Li₃He¹⁰⁺ as a square: a lower bound from the local energy, built term by term

An electron moves around these fixed nuclei, with positions (x, y, z) in bohr:
  1: charge 2 at (0.85, 0.85, 0)
  2: charge 3 at (−0.55, 0.85, 0)
  3: charge 3 at (−0.55, −0.55, 0)
  4: charge 3 at (0.85, −0.55, 0)
E is the ground-state energy. In atomic units, without the constant repulsion between the nuclei, H = −∇²/2 + V, where V is the sum over the nuclei of −(charge)/(distance from the nucleus). Write Δ for ∇².
A variational calculation with many Gaussians gives E ≈ −10.38 (computed). The task is to prove a lower bound without a basis set.

Terms that are alike share a coefficient, and are written as sums:
  Σ is over all the nuclei
  Σ_A is over nucleus 1
  Σ_B is over nuclei 2 and 4
  Σ_C is over nucleus 3
  Σ_K is over the pairs (1, 2) and (1, 4), 1.4 apart
  Σ_L is over the pairs (2, 3) and (4, 3), 1.4 apart
  Σ_M is over the pair (1, 3), 2.0 apart
  Σ_N is over the pair (2, 4), 2.0 apart
  Σ_T is over the triples (1, 2, 3) and (1, 4, 3)
  Σ_U is over the triple (1, 2, 4)
Inside a sum, a, b and d are the electron's distances from the first, second and third nucleus. So |∇a| = 1 and Δa = 2/a, and c = ∇a·∇b is the cosine of the angle between the directions to the two nuclei. Also r² = x² + y² + z².

The local energy of φ = exp(−S) is
  W = Hφ/φ = V + ΔS/2 − |∇S|²/2.
For any state ψ, integration by parts gives ⟨ψ|H − W|ψ⟩ = ∫|∇ψ − ψ∇φ/φ|²/2 ≥ 0, so E ≥ inf W (Barta's inequality). Here S must be finite inside the region. It may have cusps, but no kink across a surface, which would add a delta function to W. W is concave in the coefficients of S, so optimizing them is a convex problem with one constraint for each configuration, and only a few constraints are active. Adding a multiple of f to S changes W at the rate Δf/2 − ∇S·∇f. It can raise the best bound by at most its coefficient times the sum of these rates, weighted by the active constraints' Lagrange multipliers. Limits are for ε → 0⁺. Where W diverges, the constraint is that its leading coefficient is not negative, and the rates are those of that coefficient. The rates use the printed coefficients. Multipliers and optimized values are only computed. The multipliers add up to 1, apart from those where W diverges, and negligible ones are left out. “Proved” means that W ≥ the bound was verified for all configurations by interval arithmetic on boxes, with 1/r as a coordinate far away, and with each pole bounded through its coefficient. Proved bounds are rounded down, and the gaps and their percentages come from the bounds and E as printed.

Start with S = α Σ_A(a) + β Σ_B(a) + γ Σ_C(a), a product of orbitals on all the nuclei. W's poles at the nuclei must not be negative, so α ≥ 2, β ≥ 3 and γ ≥ 3. But far away all the ∇a are parallel, so |∇S|² tends to at least 121, and the best bound is only −121/2. S needs each cusp only near its own nucleus.

Each new term comes from a scan of simple ones, with additive constants sized from the variational calculation. Every candidate in turn is added, with all the coefficients roughly optimized, and one is picked by how close its bound comes to the computed E, with a penalty for a long formula. The other candidates shown are sampled afterwards, favouring those that gain, but leaving out any that beat it or nearly tie. Pairs of the candidates shown are tried too, though some may be skipped. A pair is kept only if it looks clearly better than those tried that include the term picked and have no tiny coefficient. The search also tries dropping a term that it added earlier, or changing any additive constant in it. These tries are reported only when they are adopted.

Round 1. About 310 candidates are tried for a term δf, including these:
  f = Σ_N(1/(1 + ab)), Δf = Σ_N(−2a/(b(1 + ab)²) − 2b/(a(1 + ab)²) − 2c/(1 + ab)² + 2a²/(1 + ab)³ + 2b²/(1 + ab)³ + 4abc/(1 + ab)³).
  f = ln(Σ_A(exp(−4a)) + Σ_B(exp(−4a)) + 1.5 Σ_C(exp(−4a))).
  f = ln(Σ(exp(−1.5a))), for which, with m for the sum, ∇m = Σ((−1.5 exp(−1.5a))∇a), Δm = Σ((2.25 − 3/a) exp(−1.5a)) and Δf = Δm/m − |∇m|²/m².
  f = Σ_T(ln(a² + b² + d²)).
  f = Σ_L(a/(0.5 + b)), Δf = Σ_L(2/(a(0.5 + b)) − 2a/(b(0.5 + b)²) − 2c/(0.5 + b)² + 2a/(0.5 + b)³).
  f = Σ_K(1/(a² + b²)), Δf = Σ_K(−12/(a² + b²)² + 8a²/(a² + b²)³ + 8b²/(a² + b²)³ + 16abc/(a² + b²)³).
With all the coefficients optimized again:
  f | best δ | bound
  Σ_N(1/(1 + ab)) | −6.6 | −19.6
  ln(Σ_A(exp(−4a)) + Σ_B(exp(−4a)) + 1.5 Σ_C(exp(−4a))) | −0.64 | −12.1
  ln(Σ(exp(−1.5a))) | −2.7 | −11.1
  Σ_T(ln(a² + b² + d²)) | no gain (meaning under about 1% of what is left to gain)
  Σ_L(a/(0.5 + b)) | −1.2 | −40.4
  Σ_K(1/(a² + b²)) | no gain
Keep ln(Σ(exp(−1.5a))), so that S = α Σ_A(a) + β Σ_B(a) + γ Σ_C(a) + δ ln(Σ(exp(−1.5a))).
With δ = −2.7, γ = 0.008, β = −0.04 and α = −0.18, E ≥ −11.1 is proved, which leaves a gap of 0.72 to the computed E.
At the optimum, the active constraints are:
  (1) (−0.507, −0.507, 0.309), 0.31 from nucleus 3: multiplier 0.89
  (2) (1.01, −0.49, 0.07), 0.18 from nucleus 4: multiplier 0.11

Round 2. About 300 candidates are tried for a term ηf, including these:
  f = ln(Σ_A(exp(−6a)) + 0.1 Σ_B(exp(−6a)) + Σ_C(exp(−6a))).
  f = ln(Σ_A(exp(−6a)) + 0.2 Σ_B(exp(−6a)) + Σ_C(exp(−6a))).
  f = ln(0.03 Σ_A(exp(−2.5a)) + Σ_B(exp(−2.5a)) + Σ_C(exp(−2.5a))).
  f = ln(0.03 Σ_A(exp(−3a)) + Σ_B(exp(−3a)) + Σ_C(exp(−3a))).
With all the coefficients optimized again:
  f | rates at (1), (2) | weighted sum | best η | bound
  ln(Σ_A(exp(−6a)) + 0.1 Σ_B(exp(−6a)) + Σ_C(exp(−6a))) | −2.1, −12 | −3.2 | −0.048 | −10.94
  ln(Σ_A(exp(−6a)) + 0.2 Σ_B(exp(−6a)) + Σ_C(exp(−6a))) | −2.1, −13 | −3.3 | −0.048 | −10.94
  ln(0.03 Σ_A(exp(−2.5a)) + Σ_B(exp(−2.5a)) + Σ_C(exp(−2.5a))) | −0.13, −4.8 | −0.64 | −0.56 | −10.77
  ln(0.03 Σ_A(exp(−3a)) + Σ_B(exp(−3a)) + Σ_C(exp(−3a))) | −0.39, −6.1 | −1.0 | −0.31 | −10.81
Keep ln(0.03 Σ_A(exp(−2.5a)) + Σ_B(exp(−2.5a)) + Σ_C(exp(−2.5a))), so that S = α Σ_A(a) + β Σ_B(a) + γ Σ_C(a) + δ ln(Σ(exp(−1.5a))) + η ln(0.03 Σ_A(exp(−2.5a)) + Σ_B(exp(−2.5a)) + Σ_C(exp(−2.5a))).
With η = −0.56, δ = −1.43, γ = 0.1, β = 0.08 and α = −0.058, E ≥ −10.79 is proved, which leaves a gap of 0.41.
At the optimum, the active constraints are:
  (1) (−0.05, −0.05, 0.22), 0.74 from nucleus 3: multiplier 0.467
  (2) (−0.61, −0.61, 0.27), 0.28 from nucleus 3: multiplier 0.43
  (3) (1.03, −0.6, 0), 0.19 from nucleus 4: multiplier 0.1
  (4) (0.94, 0.94, 0), 0.13 from nucleus 1: multiplier 0.003

Round 3. About 290 candidates are tried for a term ζf, including these:
  f = ln(Σ_A(exp(−6a)) + 30 Σ_B(exp(−6a)) + Σ_C(exp(−6a))).
  f = ln(Σ_A(exp(−4a)) + 30 Σ_B(exp(−4a)) + Σ_C(exp(−4a))).
  f = ln(Σ_A(exp(−2.5a)) + 30 Σ_B(exp(−2.5a)) + Σ_C(exp(−2.5a))).
  f = ln(Σ_A(exp(−3a)) + Σ_B(exp(−3a)) + 0.03 Σ_C(exp(−3a))).
  f = Σ_N(1/(a² + b²)), Δf = Σ_N(−12/(a² + b²)² + 8a²/(a² + b²)³ + 8b²/(a² + b²)³ + 16abc/(a² + b²)³).
  f = Σ_A(ln(0.5 + a)), Δf = Σ_A(2/(a(0.5 + a)) − 1/(0.5 + a)²).
  f = Σ_U(abd/(a + b + d)²).
With all the coefficients optimized again:
  f | rates at (1), (2), (3), (4) | weighted sum | best ζ | bound
  ln(Σ_A(exp(−6a)) + 30 Σ_B(exp(−6a)) + Σ_C(exp(−6a))) | 11, −0.56, −10, −26 | 3.8 | 0.0096 | −10.752
  ln(Σ_A(exp(−4a)) + 30 Σ_B(exp(−4a)) + Σ_C(exp(−4a))) | 3.6, 3.0, −7.0, −12 | 2.2 | 0.054 | −10.696
  ln(Σ_A(exp(−2.5a)) + 30 Σ_B(exp(−2.5a)) + Σ_C(exp(−2.5a))) | 0.45, 3.1, −4.3, 0.29 | 1.1 | 0.16 | −10.649
  ln(Σ_A(exp(−3a)) + Σ_B(exp(−3a)) + 0.03 Σ_C(exp(−3a))) | 0.63, 3.7, −4.9, −13 | 1.4 | 0.12 | −10.654
  Σ_N(1/(a² + b²)) | −1.0, 0.41, 0.66, 0.68 | −0.22 | −0.084 | −10.762
  Σ_A(ln(0.5 + a)) | 0.613, −0.608, −0.567, 5.87 | −0.014 | no gain
  Σ_U(abd/(a + b + d)²) | 0.0086, −0.15, 0.24, 0.82 | −0.034 | −0.30 | −10.765
Keep ln(Σ_A(exp(−2.5a)) + 30 Σ_B(exp(−2.5a)) + Σ_C(exp(−2.5a))), so that S = α Σ_A(a) + β Σ_B(a) + γ Σ_C(a) + δ ln(Σ(exp(−1.5a))) + η ln(0.03 Σ_A(exp(−2.5a)) + Σ_B(exp(−2.5a)) + Σ_C(exp(−2.5a))) + ζ ln(Σ_A(exp(−2.5a)) + 30 Σ_B(exp(−2.5a)) + Σ_C(exp(−2.5a))).
With ζ = 0.16, η = −0.54, δ = −1.74, γ = −0.11, β = 0.23 and α = −0.2, E ≥ −10.66 is proved, which leaves a gap of 0.28.
At the optimum, the active constraints are:
  (1) (−0.03, −0.34, 0.28), 0.63 from nucleus 3: multiplier 0.61
  (2) (0.99, −0.62, 0.26), 0.30 from nucleus 4: multiplier 0.3
  (3) (−0.65, −0.65, 0), 0.14 from nucleus 3: multiplier 0.09

Round 4. About 290 candidates are tried for a term κf, including these:
  f = ln(5 Σ_A(exp(−2.5a)) + Σ_B(exp(−2.5a)) + Σ_C(exp(−2.5a))).
  f = Σ_B(a²/(2 + a)), Δf = Σ_B(6/(2 + a) − 6a/(2 + a)² + 2a²/(2 + a)³).
  f = Σ_N(1/(a² + b²)).
  f = Σ_K(1/(a + b)), Δf = Σ_K(−2/(a(a + b)²) − 2/(b(a + b)²) + 4(1 + c)/(a + b)³).
With all the coefficients optimized again:
  f | rates at (1), (2), (3) | weighted sum | best κ | bound
  ln(5 Σ_A(exp(−2.5a)) + Σ_B(exp(−2.5a)) + Σ_C(exp(−2.5a))) | 0.99, 1.5, −7.4 | 0.39 | 0.17 | −10.594
  Σ_B(a²/(2 + a)) | 1.2, −1.1, −2.5 | 0.18 | 0.81 | −10.576
  Σ_N(1/(a² + b²)) | −0.47, 0.50, 0.71 | −0.073 | no gain
  Σ_K(1/(a + b)) | −0.23, 1.1, 0.91 | 0.27 | 0.16 | −10.616
Keep Σ_B(a²/(2 + a)), so that S = α Σ_A(a) + β Σ_B(a) + γ Σ_C(a) + δ ln(Σ(exp(−1.5a))) + η ln(0.03 Σ_A(exp(−2.5a)) + Σ_B(exp(−2.5a)) + Σ_C(exp(−2.5a))) + ζ ln(Σ_A(exp(−2.5a)) + 30 Σ_B(exp(−2.5a)) + Σ_C(exp(−2.5a))) + κ Σ_B(a²/(2 + a)).
With κ = 0.8, ζ = 0.22, η = −0.4, δ = −2.34, γ = −0.43, β = −0.061 and α = −0.58, E ≥ −10.583 is proved, which leaves a gap of 0.20.
At the optimum, the active constraints are:
  (1) (−0.06, −0.42, 0), 0.51 from nucleus 3: multiplier 0.47
  (2) (−0.73, −0.73, 0), 0.25 from nucleus 3: multiplier 0.23
  (3) (−0.72, −0.24, 0.33), 0.48 from nucleus 3: multiplier 0.16
  (4) (−0.4, 1.06, 0), 0.26 from nucleus 2: multiplier 0.13
  (5) (1.85, −1.5, 0.03), 1.4 from nucleus 4: multiplier 0.01

Round 5. About 280 candidates are tried for a term νf, including these:
  f = Σ_N((a − b)²), Δf = Σ_N(12 − 4a/b − 4b/a − 4c).
  f = Σ_M(ln(a + b)), Δf = Σ_M(2/(a(a + b)) + 2/(b(a + b)) − 2(1 + c)/(a + b)²).
  f = ln(5 Σ_A(exp(−2.5a)) + Σ_B(exp(−2.5a)) + Σ_C(exp(−2.5a))).
One more from the sample is left out, because its weighted sum of rates is unreliable.
With all the coefficients optimized again:
  f | rates at (1), (2), (3), (4), (5) | weighted sum | best ν | bound
  Σ_N((a − b)²) | 1.26, 1.55, −0.366, −4.72, −1.68 | 0.26 | no gain
  Σ_M(ln(a + b)) | 0.992, −1.48, −0.576, −0.407, −1.37 | −0.033 | no gain
  ln(5 Σ_A(exp(−2.5a)) + Σ_B(exp(−2.5a)) + Σ_C(exp(−2.5a))) | 0.0032, 0.019, 2.2, −0.41, 8.4 | 0.39 | 0.19 | −10.515
Keep ln(5 Σ_A(exp(−2.5a)) + Σ_B(exp(−2.5a)) + Σ_C(exp(−2.5a))), so that S = α Σ_A(a) + β Σ_B(a) + γ Σ_C(a) + δ ln(Σ(exp(−1.5a))) + η ln(0.03 Σ_A(exp(−2.5a)) + Σ_B(exp(−2.5a)) + Σ_C(exp(−2.5a))) + ζ ln(Σ_A(exp(−2.5a)) + 30 Σ_B(exp(−2.5a)) + Σ_C(exp(−2.5a))) + κ Σ_B(a²/(2 + a)) + ν ln(5 Σ_A(exp(−2.5a)) + Σ_B(exp(−2.5a)) + Σ_C(exp(−2.5a))).
With ν = 0.2, κ = 0.88, ζ = 0.24, η = −0.48, δ = −2.6, γ = −0.455, β = −0.13 and α = −0.594, E ≥ −10.519 is proved, which leaves a gap of 0.14.
At the optimum, the active constraints are:
  (1) (−0.725, −0.251, 0.18), 0.39 from nucleus 3: multiplier 0.61
  (2) (0.33, 0.09, 0), 0.82 from nucleus 4: multiplier 0.15
  (3) (−0.69, −0.69, 0), 0.20 from nucleus 3: multiplier 0.12
  (4) (0.99, −0.37, 0), 0.23 from nucleus 4: multiplier 0.1
  (5) (2.32, −1.99, 0), 2.1 from nucleus 4: multiplier 0.02

Round 6. About 270 candidates are tried for a term τf, including these:
  f = ln(0.7 Σ_A(exp(−2.5a)) + Σ_B(exp(−2.5a)) + Σ_C(exp(−2.5a))).
  f = ln(0.5 Σ_A(exp(−2.5a)) + Σ_B(exp(−2.5a)) + Σ_C(exp(−2.5a))).
  f = Σ_B(ln(0.3 + a²)), Δf = Σ_B(6/(0.3 + a²) − 4a²/(0.3 + a²)²).
  f = ln(Σ_A(exp(−2.5a)) + Σ_B(exp(−2.5a)) + 0.5 Σ_C(exp(−2.5a))).
  f = Σ_M(ab/(2 + a + b)), Δf = Σ_M(2a/(b(2 + a + b)) + 2b/(a(2 + a + b)) + 2c/(2 + a + b) − 2a(2 + c)/(2 + a + b)² − 2b(2 + c)/(2 + a + b)² + 4ab(1 + c)/(2 + a + b)³).
  f = xy/√(0.1 + r²), Δf = 3r²xy/((0.1 + r²)²√(0.1 + r²)) − 7xy/((0.1 + r²)√(0.1 + r²)).
With all the coefficients optimized again:
  f | rates at (1), (2), (3), (4), (5) | weighted sum | best τ | bound
  ln(0.7 Σ_A(exp(−2.5a)) + Σ_B(exp(−2.5a)) + Σ_C(exp(−2.5a))) | 0.66, 0.60, −3.0, −2.6, 9.2 | 0.057 | no gain
  ln(0.5 Σ_A(exp(−2.5a)) + Σ_B(exp(−2.5a)) + Σ_C(exp(−2.5a))) | 0.64, 0.69, −3.0, −2.7, 9.2 | 0.048 | no gain
  Σ_B(ln(0.3 + a²)) | 0.27, 2.2, −5.4, 3.5, −5.5 | 0.087 | no gain
  ln(Σ_A(exp(−2.5a)) + Σ_B(exp(−2.5a)) + 0.5 Σ_C(exp(−2.5a))) | 0.99, 0.11, −2.3, −2.7, 9.2 | 0.26 | 0.16 | −10.483
  Σ_M(ab/(2 + a + b)) | −0.090, 0.19, 0.63, 0.20, −1.7 | 0.035 | 0.36 | −10.506
  xy/√(0.1 + r²) | 0.39, −1.3, −2.8, −0.87, 2.4 | −0.33 | −0.023 | −10.511
Keep ln(Σ_A(exp(−2.5a)) + Σ_B(exp(−2.5a)) + 0.5 Σ_C(exp(−2.5a))), so that S = α Σ_A(a) + β Σ_B(a) + γ Σ_C(a) + δ ln(Σ(exp(−1.5a))) + η ln(0.03 Σ_A(exp(−2.5a)) + Σ_B(exp(−2.5a)) + Σ_C(exp(−2.5a))) + ζ ln(Σ_A(exp(−2.5a)) + 30 Σ_B(exp(−2.5a)) + Σ_C(exp(−2.5a))) + κ Σ_B(a²/(2 + a)) + ν ln(5 Σ_A(exp(−2.5a)) + Σ_B(exp(−2.5a)) + Σ_C(exp(−2.5a))) + τ ln(Σ_A(exp(−2.5a)) + Σ_B(exp(−2.5a)) + 0.5 Σ_C(exp(−2.5a))).
With τ = 0.15, ν = 0.18, κ = 0.86, ζ = 0.25, η = −0.54, δ = −2.77, γ = −0.495, β = −0.125 and α = −0.597, E ≥ −10.487 is proved, which leaves a gap of 0.11.

In all, S = −0.597 Σ_A(a) − 0.125 Σ_B(a) − 0.495 Σ_C(a) − 2.77 ln(Σ(exp(−1.5a))) − 0.54 ln(0.03 Σ_A(exp(−2.5a)) + Σ_B(exp(−2.5a)) + Σ_C(exp(−2.5a))) + 0.25 ln(Σ_A(exp(−2.5a)) + 30 Σ_B(exp(−2.5a)) + Σ_C(exp(−2.5a))) + 0.86 Σ_B(a²/(2 + a)) + 0.18 ln(5 Σ_A(exp(−2.5a)) + Σ_B(exp(−2.5a)) + Σ_C(exp(−2.5a))) + 0.15 ln(Σ_A(exp(−2.5a)) + Σ_B(exp(−2.5a)) + 0.5 Σ_C(exp(−2.5a)))
gives E ≥ −10.487. The gap is 1.0% of the binding energy, −E.